Weighted Anderson clusters for a spin-(½, 1) Heisenberg strip with two sites, three triangles and one hexagon per cell

Each cell n ∈ ℤ has spins aₙ and bₙ of lengths ½ and 1 (ħ = 1), and

H = Σₙ [aₙ·bₙ + bₙ·aₙ₊₂ + aₙ·aₙ₊₁ + aₙ·aₙ₊₂ + bₙ·bₙ₊₂].

Bound the ground-state energy per cell, e, by sharing each coupling among its copies in a finite cluster, equally and then optimally.

Gaps come from the printed, rounded bounds.

If the translates of K add up to H, then e is at least K's lowest level. All bounds are verified and rounded outwards. On the consecutive sites a₁, b₁, a₂, b₂, a₃, b₃ (written a₁…b₃), equal shares give

K = (1/3) (a₁·b₁ + a₂·b₂ + a₃·b₃) + b₁·a₃ + (1/2) (a₁·a₂ + a₂·a₃) + a₁·a₃ + b₁·b₃.

The sectors of K begin at −3.133 for total spin ½ (13 multiplets), −2.829 for 3/2 (17), −2.009 for 5/2 (12), −0.294 for 7/2 (5) and 2.5 for 9/2 (1). So e ≥ −3.133.

The lowest multiplet has ⟨a₁·b₁⟩ = 0.26, ⟨a₂·b₂⟩ = −0.99 and ⟨a₃·b₃⟩ = 0.26; ⟨a₁·a₂⟩ = −0.04 and ⟨a₂·a₃⟩ = 0.02. To first order, moving part of a positive coupling to a copy with a higher mean raises the level. Optimizing and rounding gives

K = a₃·b₃ + b₁·a₃ + 0.5 a₁·a₂ + 0.5 a₂·a₃ + a₁·a₃ + b₁·b₃.

The sectors of K begin at −2.75 for total spin ½, −2.75 for 3/2, −2.225 for 5/2, −0.732 for 7/2 and 2.5 for 9/2. So e ≥ −2.75. These shares leave b₂ out altogether.

Matrix-product states of bond dimension χ give e ≤ −1.555 (χ = 2), −1.700 (χ = 4), −1.855 (χ = 8), −1.918 (χ = 16), −1.953 (χ = 32) and −1.975 (χ = 48). For 8 of the 11 clusters tried, picked by their results, the table has the lower bound with equal shares, that level's total spin, and the bound with optimized shares. A gap is the distance to −1.975 as a fraction of |e| ≈ 1.975.

cluster | spins | states | equal shares | total spin | gap | optimized | gap | time
b₁…a₄ | 6 | 216 | −3 | ½ | 52% | −2.75 | 39% | 0.02 s
b₁…b₄ | 7 | 648 | −2.851 | ½ | 44% | −2.75 | 39% | 0.07 s
a₁…b₄ | 8 | 1296 | −2.809 | 0 | 42% | −2.75001 | 39% | 0.1 s
a₁…a₅ | 9 | 2592 | −2.801 | ½ | 42% | −2.539 | 29% | 0.3 s
b₁…b₅ | 9 | 3888 | −2.567 | 1 | 30% | −2.303 | 17% | 0.8 s
a₁…b₅ | 10 | 7776 | −2.495 | ½ | 26% | −2.18501 | 11% | 2 s
b₁…a₆ | 10 | 7776 | −2.479 | ½ | 26% | −2.198 | 11% | 1 s
a₁…a₆ | 11 | 15552 | −2.508 | 1 | 27% | −2.179 | 10% | 5 s

So −2.179 ≤ e ≤ −1.975. The lower bound comes from the row a₁…a₆, by a separate certificate that is not printed.

On a₁…a₆, the rounded shares below, listed from left to right, prove e ≥ −2.184. This cluster's −2.179 in the table above uses the shares before rounding. At the optimum, some state of the lowest level gives all copies of a term one mean. The means are uncertified.

term | copies' means at equal shares | new shares | common mean at the optimum | trial state
aₙ·bₙ | −0.71, −0.29, 0.04, 0.31, 0.04 | 0.01, 0.02, 0.62, 0.07, 0.28 | −0.194 | −0.148
bₙ·aₙ₊₂ | −0.24, −0.54, −0.21, −0.62 | 0.46, 0.07, 0.45, 0.02 | −0.154 | −0.149
aₙ·aₙ₊₁ | −0.38, −0.16, −0.22, 0.08, −0.22 | 0.11, 0.26, 0.36, 0.23, 0.04 | −0.117 | −0.160
aₙ·aₙ₊₂ | 0.001, −0.10, −0.54, −0.44 | 0.34, 0.13, 0.41, 0.12 | −0.356 | −0.256
bₙ·bₙ₊₂ | −1.37, −1.73, −1.51 | 0.51, 0.01, 0.48 | −1.359 | −1.263

Periodic rings have the uncertified energies per cell −1.8751 for 5 cells (above [−2.179, −1.975]) and −1.8866 for 6 (above).

With coupling J on bₙ·bₙ₊₂, the cluster a₁…b₃ has these rounded best shares. The upper bounds use χ ≤ 16.

J | equal-share bound | shares of aₙ·bₙ | aₙ·aₙ₊₁ | e ≥ | e ≤
0.25 | −1.786 | 0.3, 0, 0.7 | 0.3, 0.7 | −1.481 | −1.279
0.5 | −2.178 | 0.1, 0, 0.9 | 0.4, 0.6 | −1.795 | −1.407
1.5 | −4.118 | 0, 0, 1 | 0.5, 0.5 | −3.75 | −2.560
2 | −5.110 | 0, 0, 1 | 0.5, 0.5 | −4.75 | −3.216